Diffusion coefficient of an exclusion process with longer or concerted jumps

Each site of an infinite chain is empty (0) or holds a particle (1). Strings of adjacent sites change at these rates:
0100 ⇌ 0010: 4 both ways
0101 ⇌ 0011: 1 both ways
1100 ⇌ 1010: 1 both ways
1101 ⇌ 1011: 1 both ways
100 ⇌ 001: 2 both ways
1110 ⇌ 0111: 2 both ways
In equilibrium the sites are independent, and 0, 1 have probabilities 1/3, 2/3. Particles are conserved, so there is no gap: if nothing else is conserved, hydrodynamics predicts that a wave of small wave number k relaxes at the rate Dk². Bound the Green–Kubo coefficient D.

Bounds are rounded outwards (lower ones down, upper ones up). Percentages come from the printed bounds, and the one after “at least” is rounded down.

The density is 2/3, and the particle number's variance per site is χ = 2/9. By the Varadhan–Spohn formula, Dχ is the infimum of ΣPc(d + δG)². The sum is over the forward moves, of probability P, rate c and particle displacement d, and δG is the change in any weighted count G of local patterns. G = 0 gives Dχ ≤ (2/81)(4) + (4/81) + (4/81) + (8/81) + (2/27)(2)(4) + (8/81)(2)(9) = 8/3, so D ≤ 12.

Upper bounds. Let N count a pattern, with * for any site. Scaling one count optimally removes b²/A, where b = ΣPc·d·δG and A = ΣPc·δG². For G = N(1*11) − N(11*1), the flux Pc, in units of 1/59049, splits by (d, δG) as (1, −1): 2880, (1, 0): 9072, (1, 1): 4320, (1, 2): 1224, (2, −2): 192, (2, −1): 1824, (2, 0): 4716, (2, 1): 1824, (2, 2): 192, (3, −2): 64, (3, −1): 1472, (3, 0): 8592, (3, 1): 1472, (3, 2): 64. The distinct gains from a pattern of up to 4 sites that contains no 0, alone or less its mirror image:
G | b | A | D ≤
N(1*11) | 8/243 | 2488/6561 | 11.99
N(1*11) − N(11*1) | 16/243 | 256/729 | 11.95

Lower bounds. Take other reversible rates a, of either sign, on the same moves, such that forward minus backward rates in a window equal h(window less its last site) − h(window less its first). Then ΣPa·δG = 0 for every G, and Cauchy–Schwarz gives Dχ ≥ (ΣPad)²/Σ(Pa²/c).
With each rule padded to 4 sites (an odd extra site goes on the right), take a = 4 for 0100→0010, 3 for 0101→0011, 3 for 1100→1010, 2 for 1101→1011, 9 for 1000→0010, 9 for 1001→0011, 14 for 1110→0111. Then h = 13[*1*] − [*11] + 9[1**] + [1*1] − 10[11*] + 14[111], where brackets test a pattern. So Dχ ≥ (164/27)²/(1139/81), and D ≥ 11.80.
With each rule padded to 6 sites (an odd extra site goes on the right), take a = 8 for 001000→000100, 6 for 001001→000101, 6 for 101000→100100, 4 for 101001→100101, 3 for 001010→000110, 3 for 001011→000111, 2 for 101010→100110, 2 for 101011→100111, 3 for 011000→010100, 2 for 011001→010101, 3 for 111000→110100, 2 for 111001→110101, 2 for 011010→010110, 2 for 011011→010111, 2 for 111010→110110, 2 for 111011→110111, 6 for 010000→000100, 6 for 010001→000101, 8 for 010010→000110, 8 for 010011→000111, 8 for 110000→100100, 8 for 110001→100101, 9 for 110010→100110, 9 for 110011→100111, 12 for 011100→001110, 12 for 011101→001111, 12 for 111100→101110, 12 for 111101→101111. Then h = 14[**1**] − 2[**1*1] − 3[**11*] + 2[**111] + 6[*1***] + 2[*1**1] + 3[*1*1*] − 2[*1*11] − 9[*11**] + 12[*111*] − 2[1*1**] + [1*1*1] + 2[1*11*] − [1*111] + 2[11***] − [11**1] − 2[11*1*] + [11*11]. So Dχ ≥ (16/3)²/(7864/729), and D ≥ 11.86.

Optimizing over all patterns, or all such rates, within a window:
sites | independent choices of a | D ≥ | D ≤ | seconds
2 | – | – | 12.000 | <0.01
3 | – | – | 12.000 | <0.01
4 | 4 | 11.80 | 11.945 | 0.01
5 | – | – | 11.943 | 0.02
6 | 10 | 11.885 | 11.9390 | 0.1
7 | – | – | 11.9379 | 0.6
8 | 34 | 11.922 | 11.9375 | 2
10 | 128 | 11.9319 | – | 2

So 11.9319 ≤ D ≤ 11.9375, a width of 0.047% of the upper bound. The uncorrelated estimate G = 0 is too high by at least 0.52%. With the same rates at other densities (a on 8 sites, G on 7):
density | bound from G = 0 | D ≥ | D ≤
2/11 | 10.15 | 10.10 | 10.12
2/5 | 9.760 | 9.653 | 9.677
6/7 | 15.43 | 15.40 | 15.42
18/19 | 17.59 | 17.58 | 17.59